Bound states of a network with five attractive vertices and one lead

The wires are AB, BC, BH, CD, DE, DF, EF, EH, FG of length 1. A half-infinite lead starts at H. A continuous ψ has the energy ∫ψ′² + Σαψ(vertex)², with α = −1 at A, B, C, E and G; α = 0 at D, F and H. Count the levels λ = −κ² below the continuum, and bound them.

Bounds on λ and κ are rounded outwards (lower ones down, upper ones up), and for the supersolution κ coth κℓ is rounded down and κ/sinh κℓ up. Percentages and factors come from the printed bounds, and are rounded up.

For given vertex values, named after the vertices, the least energy is approached with ψ linear on the wires and nearly constant on the leads:

2B² + C² + 3D² + 2E² + 3F² + 2H² − 2AB − 2BC − 2BH − 2CD − 2DE − 2DF − 2EF − 2EH − 2FG
= (C − B − D)² + 2(H − B/2 − E/2)² + (1/2)(B − 2A − 2D − E)² − 2(A + D + E/2)² + 2(D − E/2 − F/2)² + (E − 3F/2)² + (1/4)(F − 4G)² − 4G².

With two negative squares, there are exactly two negative levels.

Cutting every wire at its midpoint lowers all levels, and forcing ψ = 0 at a vertex's neighbours raises the lowest. Either way, each attractive vertex is left at the centre of a star, whose κ solves one equation.

vertex | cut star | pinned star
A, G | κ[tanh(κ/2)] = 1, κ ≤ 1.544 | unbound: Σ1/ℓ = 1 ≥ 1
B, E | κ[3 tanh(κ/2)] = 1, κ ≤ 0.84 | unbound: Σ1/ℓ = 3 ≥ 1
C | κ[2 tanh(κ/2)] = 1, κ ≤ 1.044 | unbound: Σ1/ℓ = 2 ≥ 1

So λ₁ ≥ −2.39. No pinned star binds, though the network does.

For given vertex values, the least energy plus κ²∫ψ² is a quadratic form. Its matrix Q has the diagonal α + κ×(leads) + Σκ coth κℓ and the off-diagonals −κ/sinh κℓ. At κ = 1.03, (κ coth κℓ, κ/sinh κℓ) is (1.330, 0.843) for ℓ = 1. Rounded down and applied to (59, 23, 15, 6, 6, 6, 16, 7), Q gives

A: 0.330×59 − 0.843×23 = 0.081
B: 2.990×23 − 0.843×(59 + 15 + 7) = 0.487
C: 1.660×15 − 0.843×(23 + 6) = 0.453
D: 3.990×6 − 0.843×(15 + 6 + 6) = 1.179
E: 2.990×6 − 0.843×(6 + 6 + 7) = 1.923
F: 3.990×6 − 0.843×(6 + 6 + 16) = 0.336
G: 0.330×16 − 0.843×6 = 0.222
H: 3.690×7 − 0.843×(23 + 6) = 1.383

Such a positive vector with no negative row (a supersolution) makes Q positive semidefinite, so λ₁ ≥ −1.0609. In general Q has one negative pivot for each level below −κ². Take the pivots from A to H.

At κ = 1.019 they are 0.324, 0.767, 0.716, 2.97, 2.73, 3.30, 0.108, 0.070, and at 1.018 the negative one is H's −0.048, so −1.0384 ≤ λ₁ ≤ −1.0363.
At κ = 0.893 they are 0.253, −0.296, 4.11, 3.57, 2.54, 3.07, 0.0013, 1.99, and at 0.892 the negative ones are B's −0.31 and H's −3.0, so −0.7975 ≤ λ₂ ≤ −0.7956.

Against those upper bounds, κ² of the deepest cut stars overstates the binding energies by at most a factor of 2.4 and a factor of 3.0, and the supersolution, with κ set just above the numerical ground state's, overstates the first by at most 2.4%.

With R the inverse of the zero-energy form's matrix, changing one α by −1/Rᵥᵥ makes that form singular, and a level passes through zero.

vertex | α | Rᵥᵥ | the count becomes
A | −1 | 1 | 3 for α < −2
B | −1 | 0 | 2 for every α
C | −1 | 7/4 | 3 for α < −11/7 ≈ −1.57
D | 0 | 3/4 | 3 for α < −4/3
E | −1 | 1 | 3 for α < −2
F | 0 | 0 | 2 for every α
G | −1 | −1/4 | 1 for α ≥ 3
H | 0 | 3/4 | 3 for α < −4/3